A rank-one comparison for the transverse-field Ising model on a tree of five sites

Each site has a spin ½ with Pauli matrices X, Y, Z, and a string is a product of these. Enclose the lowest eigenvalue E₀ of
  (a) H = −Z₁Z₂ − Z₂Z₃ + 2Z₂Z₄ + Z₄Z₅ − 3X₁ − 2X₂ − 3X₃ − 2X₄ − 2X₅
  (b) H = −Z₁Z₂ − Z₂Z₃ − Z₂Z₄ − Z₄Z₅ − 2X₁ − 2X₂ − 2X₃ − 2X₄ − 2X₅
  (c) H = Z₁Z₂ + Z₂Z₃ + 2Z₂Z₄ + 2Z₄Z₅ − 3X₁ − 2X₂ − 3X₃ − 2X₄ − 2X₅

Bounds, including intermediate ones, are rounded outwards (lower ones down, upper ones up). Percentages come from the rounded numbers as printed.

(a) Write H = T + V, with T the field. Flipping all spins changes neither. In the Z basis and in binary order from all up, with the first spin kept up, V = 1, −1, −5, −3, 3, 1, −3, −1, 1, −1, 3, 5, −1, −3, 1, 3. Adding the two minima gives E₀ ≥ −12 − 5 = −17.

By Perron–Frobenius the ground state is even under that flip, and an even excitation of T's ground state φ reverses at least two X's. In the even sector, T's lowest level is −12 and its next is Δ = 2(2 + 2) = 8 higher, so there T ≥ −4 − 8|φ⟩⟨φ|. With D = V + 8.9, this gives H + 12.9 ≥ D − Δ|φ⟩⟨φ|. As D is positive, the right side is nonnegative just when ⟨φ|D⁻¹|φ⟩ ≤ 1/Δ, and φ weights all configurations equally. Counting equal values of V together, 16⟨φ|D⁻¹|φ⟩ is
  1/3.9 + 3/5.9 + 4/7.9 + 4/9.9 + 3/11.9 + 1/13.9 ≤ 1.9993 ≤ 16/8,
which proves E₀ ≥ −12.9.

For an upper bound, start from the state with X₁ = X₂ = X₃ = X₄ = X₅ = 1. With c = cos θ and s = sin θ, U = exp(iθG/2) has U†PU = cP + i·sPG if P anticommutes with G. Apply U in turn for
  G = Y₂Z₄, c₁ = 15/17, s₁ = −8/17
  G = Z₄Y₅, c₂ = 24/25, s₂ = −7/25
  G = Z₂Y₃, c₃ = 40/41, s₃ = 9/41
  G = Y₁Z₂, c₄ = 40/41, s₄ = 9/41
Only products of the fixed strings have nonzero means in the starting state, so ⟨Z₁Z₂⟩ = s₄ = 9/41, ⟨Z₂Z₃⟩ = s₃ = 9/41, ⟨Z₂Z₄⟩ = s₁ = −8/17, ⟨Z₄Z₅⟩ = s₂ = −7/25, ⟨X₁⟩ = c₄ = 40/41, ⟨X₂⟩ = c₁c₃c₄ = 24000/28577, ⟨X₃⟩ = c₃ = 40/41, ⟨X₄⟩ = c₁c₂ = 72/85, ⟨X₅⟩ = c₂ = 24/25. This gives ⟨H⟩ = −9/41 − 9/41 + 2·(−8/17) − 7/25 − 3·(40/41) − 2·(24000/28577) − 3·(40/41) − 2·(72/85) − 2·(24/25) ≤ −12.8076.

Hence −12.9 ≤ E₀ ≤ −12.8076, a gap of 11% of the trial energy's depth below the lowest level of the field alone (at −12). Numerically (uncertified) E₀ ≈ −12.8230, so the lower bound has 83% of the slack.

(b) Now V = −4, −2, 0, −2, −2, 0, 2, 0, 2, 4, 2, 0, 0, 2, 0, −2. Adding the two minima gives E₀ ≥ −10 − 4 = −14.

In the even sector, T's lowest level is −10 and its next is Δ = 2(2 + 2) = 8 higher, so there T ≥ −2 − 8|φ⟩⟨φ|. With D = V + 8.52, this gives H + 10.52 ≥ D − Δ|φ⟩⟨φ|. Then 16⟨φ|D⁻¹|φ⟩ is
  1/4.52 + 4/6.52 + 6/8.52 + 4/10.52 + 1/12.52 ≤ 1.9991 ≤ 16/8,
which proves E₀ ≥ −10.52.

For an upper bound, start from the state with X₁ = X₂ = X₃ = X₄ = X₅ = 1. Apply U in turn for
  G = Y₁Z₂, c₁ = 24/25, s₁ = 7/25
  G = Z₂Y₄, c₂ = 24/25, s₂ = 7/25
  G = Z₂Y₃, c₃ = 24/25, s₃ = 7/25
  G = Z₄Y₅, c₄ = 24/25, s₄ = 7/25
Then ⟨Z₁Z₂⟩ = s₁ = 7/25, ⟨Z₂Z₃⟩ = s₃ = 7/25, ⟨Z₂Z₄⟩ = s₂ = 7/25, ⟨Z₄Z₅⟩ = s₄ = 7/25, ⟨X₁⟩ = c₁ = 24/25, ⟨X₂⟩ = c₁c₂c₃ = 13824/15625, ⟨X₃⟩ = c₃ = 24/25, ⟨X₄⟩ = c₂c₄ = 576/625, ⟨X₅⟩ = c₄ = 24/25. This gives ⟨H⟩ = −7/25 − 7/25 − 7/25 − 7/25 − 2·(24/25) − 2·(13824/15625) − 2·(24/25) − 2·(576/625) − 2·(24/25) ≤ −10.4926.

Hence −10.52 ≤ E₀ ≤ −10.4926, a gap of 5.6% of the trial energy's depth below the lowest level of the field alone (at −10). Numerically E₀ ≈ −10.5075, so the upper bound has 54% of the slack.

(c) Now V = 6, 2, −2, 2, 4, 0, −4, 0, −2, −6, −2, 2, 0, −4, 0, 4. Adding the two minima gives E₀ ≥ −12 − 6 = −18.

In the even sector, T's lowest level is −12 and its next is Δ = 2(2 + 2) = 8 higher, so there T ≥ −4 − 8|φ⟩⟨φ|. With D = V + 9.31, this gives H + 13.31 ≥ D − Δ|φ⟩⟨φ|. Then 16⟨φ|D⁻¹|φ⟩ is
  1/3.31 + 2/5.31 + 3/7.31 + 4/9.31 + 3/11.31 + 2/13.31 + 1/15.31 ≤ 1.9997 ≤ 16/8,
which proves E₀ ≥ −13.31.

For an upper bound, take these blocks side by side (unnormalized, with Z = 1 on ↑):
  |↑⟩ + |↓⟩ on site 1, with ⟨X₁⟩ = 1, ⟨Z₁⟩ = 0
  2|↑↑↑⟩ + 3|↑↑↓⟩ + 5|↑↓↑⟩ + 3|↑↓↓⟩ + 3|↓↑↑⟩ + 5|↓↑↓⟩ + 3|↓↓↑⟩ + 2|↓↓↓⟩ on sites 2, 4 and 5, with ⟨X₂⟩ = ⟨X₅⟩ = 42/47, ⟨Z₂⟩ = 0, ⟨X₄⟩ = 38/47, ⟨Z₂Z₄⟩ = ⟨Z₄Z₅⟩ = −21/47
  |↑⟩ + |↓⟩ on site 3, with ⟨X₃⟩ = 1, ⟨Z₃⟩ = 0
A term's mean is the product of its parts' means in the blocks. This gives ⟨H⟩ = 2·(−21/47) + 2·(−21/47) − 3 − 2·(42/47) − 3 − 2·(38/47) − 2·(42/47) = −610/47 ≤ −12.9787.

Hence −13.31 ≤ E₀ ≤ −12.9787, a gap of 34% of the trial energy's depth below the lowest level of the field alone (at −12). Numerically E₀ ≈ −13.2062, so the upper bound has 69% of the slack.